Bounds from concavity in the attractive Hubbard model on the square lattice at n = 1/4

Spin-½ electrons move on an infinite two-dimensional lattice. The bond vectors, in the lattice basis, are (1,0), (0,1). Each site has four bonds.

  H = −Σ_bonds t T_ij + Σ_sites U d_i,

with T_ij = Σ_σ (c†_iσ c_jσ + h.c.), n_i = n_i↑ + n_i↓ and d_i = n_i↑ n_i↓. Here t = 1 and U = −3. There are n = 1/4 electrons per site, and e is the ground-state energy per site. What do energy bounds at other values of U prove about w = ⟨∂H/∂U⟩ per site, in any ground state at U = −3?

Bounds on e and w are rounded outwards (lower ones down, upper ones up), and a tiny safety margin can shift even round values. Gaps come from the printed numbers.

Here w = ⟨d_i⟩, averaged over equivalent terms. The ground state at U = −3 is a trial state at any other U, so e(U) ≤ e(−3) + (U + 3)w. A lower bound at a larger U therefore limits w from below, and one at a smaller U from above.

Lower bounds come from Anderson's argument. In a symmetry-averaged state equivalent terms have equal means, so one cell of H − μ Σ n_i has the same mean as any cluster operator h with the same total coefficient for each type of term. That mean is at least the lowest level of h over all particle numbers. The coefficients are optimized on the sites 00 01 02 11, and then on 00 01 02 10 11 12 20 21, there with T_ij and S_i·S_j allowed on further pairs (S_i the spin at i), in 11 s a point. Sites are named by position, so 10 is the site at (1,0). Upper bounds are from mean-field states or strips in matrix-product states of bond dimension up to 64. The gap between the two is given relative to the energy that the upper bound gains over uncorrelated sites, filled at random so as to minimize just the on-site terms.

At U = −3, with sites numbered from 1 as listed, the coefficients on four sites, at μ = −4.47, round to
  h = −2(T_12 + T_23 + T_24)/3 − 1.04(d_1 + d_3 + d_4)/3 − 1.96 d_2 + 2(n_1 + n_3 + n_4)/3 + 2.47 n_2.
With 0, 1, 2, … electrons the lowest levels are about 0.000, 0.10, 0.002, 0.58, 0.93, 1.52, 1.87, 4.37, 5.94. The proved minimum gives e ≥ −0.0001 − 4.47 × 0.25 ≥ −1.118. A separate certificate, not shown, has less rounded coefficients, and its own minimum over all particle numbers gives −1.117.

At U = −6, the coefficients on four sites, at μ = −5.15, round to
  h = −2(T_12 + T_23 + T_24)/3 − 1.85(d_1 + d_3 + d_4)/3 − 4.15 d_2 + 2(n_1 + n_3 + n_4)/3 + 3.15 n_2.
The levels are about 0.000, 0.21, 0.001, 0.51, 0.62, 1.17, 1.26, 3.51, 4.30. The proved minimum gives e ≥ −0.0001 − 5.15 × 0.25 ≥ −1.288.

The table's other lower bounds, including all those on 8 sites, come from separate certificates that are not shown. Unless stated otherwise, what follows uses the better lower bound in each row.
U | lower bound, 4 sites | lower bound, 8 sites | upper bound | uncorrelated sites | gap
−12 | −1.796 | −1.705 | – | – | –
−9 | −1.518 | −1.414 | – | – | –
−6 | −1.288 | −1.194 | −1.035 | −0.750 | 56%
−4.5 | −1.195 | −1.120 | – | – | –
−3 | −1.117 | −1.066 | −0.868 | −0.375 | 40%
−2.25 | −1.083 | −1.046 | – | – | –
−1.5 | −1.053 | −1.028 | −0.839 | −0.188 | 29%
−0.75 | −1.025 | −1.013 | – | – | –
0 | −1.001 | −1.001 | – | – | –

The chords from U = −3 are:
  to −12: w ≤ (−0.868 + 1.705)/9 ≤ 0.093
  to −9: w ≤ (−0.868 + 1.414)/6 ≤ 0.091
  to −6: w ≤ (−0.868 + 1.194)/3 ≤ 0.109
  to −4.5: w ≤ (−0.868 + 1.120)/1.5 ≤ 0.168
  to −2.25: w ≥ (−1.046 + 0.868)/0.75 ≥ −0.238
  to −1.5: w ≥ (−1.028 + 0.868)/1.5 ≥ −0.107
  to −0.75: w ≥ (−1.013 + 0.868)/2.25 ≥ −0.065
  to 0: w ≥ (−1.001 + 0.868)/3 ≥ −0.045
So −0.045 ≤ w ≤ 0.091, from U = 0 and −9. The trial state has 0.026 (uncertified). With four sites the range is −0.045 to 0.104. The short chord to −2.25 is not the best, and over so small a step the gap 0.198 amounts to 0.26 in w. The lower limit adds nothing to the obvious w ≥ 0.

At U = −6 the best chords go to 0 and −12: w ≥ (−1.001 + 1.035)/6 ≥ 0.005 and w ≤ (−1.035 + 1.705)/6 ≤ 0.112, against 0.081 in the trial state.
At U = −1.5 the best chords go to 0 and −9: w ≥ (−1.001 + 0.839)/1.5 ≥ −0.108 and w ≤ (−0.839 + 1.414)/7.5 ≤ 0.077, against 0.016 in the trial state.
These two ranges overlap, so they do not prove that w changes at all. Concavity also fills in the table: e(−2.625) is at least the average of −1.066 and −1.046, so at least −1.056, and at most −0.868 + 0.375 × (0.091) ≤ −0.833.